Bose–Hubbard model on the triangular lattice at filling 1

Each site of the infinite triangular lattice holds any number of bosons, n = b†b. A site has 6 neighbours.
H = −Σ_⟨ij⟩ K_ij + Σ u_i, with K_ij = b_i†b_j + h.c. and u = (5/2)n(n − 1).
Bound e, the lowest energy per site at mean density ⟨n⟩ = 1.

Bounds and percentage ranges are rounded outwards (lower ends down, upper ends up). Gaps and other percentages come from the printed numbers.

Anderson's bound writes H as a sum of overlapping cluster Hamiltonians h, each at least its lowest level. A chemical potential handles the density: replacing u by v = u + 1.4n shifts e by 1.4. Each h conserves N = Σ n, so small N can be diagonalized (levels at or near the minimum are rounded down, to certified floors). For the tail of large N, h is bounded by a sum of one-site floors, since ±K_ij ≤ n_i + n_j.
A bond has h = −K₁₂ + (1/6)(v₁ + v₂). On |1, 1⟩, |2, 0⟩ (symmetrized) it is [7/15, −2; −2, 1.3]. For N = 0…4 the lowest levels are 0, −0.767, −1.1597, −1.155, −0.749. For whole n the floor is (5/12)n² − (71/60)n ≥ n − 2.8 on each end, so h ≥ N − 5.6, which is at least −0.6 from N = 5 on. So e ≥ −1.4 + 3 × (−1.1597) ≥ −4.880.

For the star of bonds around a site, let h be 0.56u + 0.94n at the centre, plus the mean of 0.44u + 1.43n − 3K over its 6 neighbours. For N = 0…9 the lowest levels are 0, −0.685, −1.138, −1.462, −1.69, −1.835, −1.9051, −1.9044, −1.835, −1.699, and none is below −1.497 from there to N = 15. For whole n the floor is 1.4n² − 3.46n ≥ 0.47n − 2.53 on the centre and (11/60)n² − 0.445n ≥ 0.47n − 329/300 on each of 6 tips, so h ≥ 0.47N − 9.11, which is at least −1.59 from N = 16 on. The stars add up to H with u replaced by u + 2.37n, so e ≥ −2.37 − 1.9051 ≥ −4.276.

Trial states bound e from above. The best Gutzwiller product of one-site states that was found has probabilities P(0), P(1), … ≈ 0.275, 0.487, 0.204, 0.032, 0.002, <0.001, … with |⟨b⟩| = 0.97. From its unrounded amplitudes, on-site energy 1.5731 and hopping −5.6389 give e ≤ −4.065. Products of clusters of 2 sites, holding 1/6 of the bonds, give −4.072. Those of 3 sites, holding 1/3 of the bonds, give −4.080. Those of 4 sites, holding 5/12 of the bonds, give −4.085.

In the table, a cluster's bonds first have equal weights within a class, each with its share of its ends. Then each u, n and bond gets its own weight. The chemical potential is optimized for every entry. Sectors up to the listed N are certified one by one, on symmetric states, which hold the lowest level by Perron–Frobenius. A star's rim is the bonds among its tips. Gaps from the reweighted bounds to −4.085 are relative to T = 5.64, the size of the hopping energy in the cluster product.
clusters | sites | N ≤ | states in the largest sector | e ≥ (equal) | e ≥ (reweighted) | gap | seconds
bonds | 2 | 24 | 13 | −4.879 | −4.879 | 14% | 0.04
triangles | 3 | 8 | 10 | −4.580 | −4.580 | 8.8% | 0.02
two triangles on one bond | 4 | 10 | 91 | −4.448 | −4.442 | 6.3% | 0.1
stars | 7 | 17 | 797 | −4.278 | −4.275 | 3.4% | 0.3
stars with their rims | 7 | 17 | 8925 | −4.295 | −4.275 | 3.4% | 2

Once averaged over the lattice's symmetries, a state has the same ⟨n⟩, ⟨u⟩ and ⟨K⟩ throughout each class, and reweighting exploits that. The optimum of the equally weighted stars has these uncertified averages:
part | averages | its best share of the class's u or K
α: 1 site of degree 6 | ⟨n⟩ = 1.00, ⟨u⟩ = 1.48 | 0.56
β: 6 sites of degree 1 | ⟨n⟩ = 1.00, ⟨u⟩ = 1.38 | 0.44
6 bonds α–β | ⟨K⟩ = 1.90 | 1.00
After reweighting, ⟨u⟩ = 1.43 on sites and ⟨K⟩ = 1.90 on bonds. Leaving the weights of n or of u unoptimized gives −4.275 or −4.278. With all weights free, also making equivalent sites agree on every P(n) up to n = 4 adds nothing visible. At the reweighted optimum (−4.275) the 7-site cluster has N = 7, and P(n) ≈ 0.258, 0.511, 0.205, 0.025, 0.001, <0.001, … on a site of degree 6, against 0.273, 0.490, 0.204, 0.031, 0.002, <0.001, … in the cluster product. Thus −4.275 ≤ e ≤ −4.085, and the Gutzwiller bound is too high by 0.35% to 3.8% of T.

With the hopping scaled by s, using reweighted stars:
s | e ≥ | Gutzwiller e ≤ | its largest |⟨b⟩|
1/4 | −0.363 | −0.233 | 0.76
1/2 | −1.518 | −1.354 | 0.92
3/4 | −2.866 | −2.676 | 0.95
5/4 | −5.713 | −5.489 | 0.98
3/2 | −7.168 | −6.932 | 0.98
2 | −10.106 | −9.852 | 0.99
As e is concave in s, the true hopping energy at s = 1 is at least (−10.106 + 4.085)/1 = −6.021 and at most (−4.085 + 1.518)/0.5 = −5.134.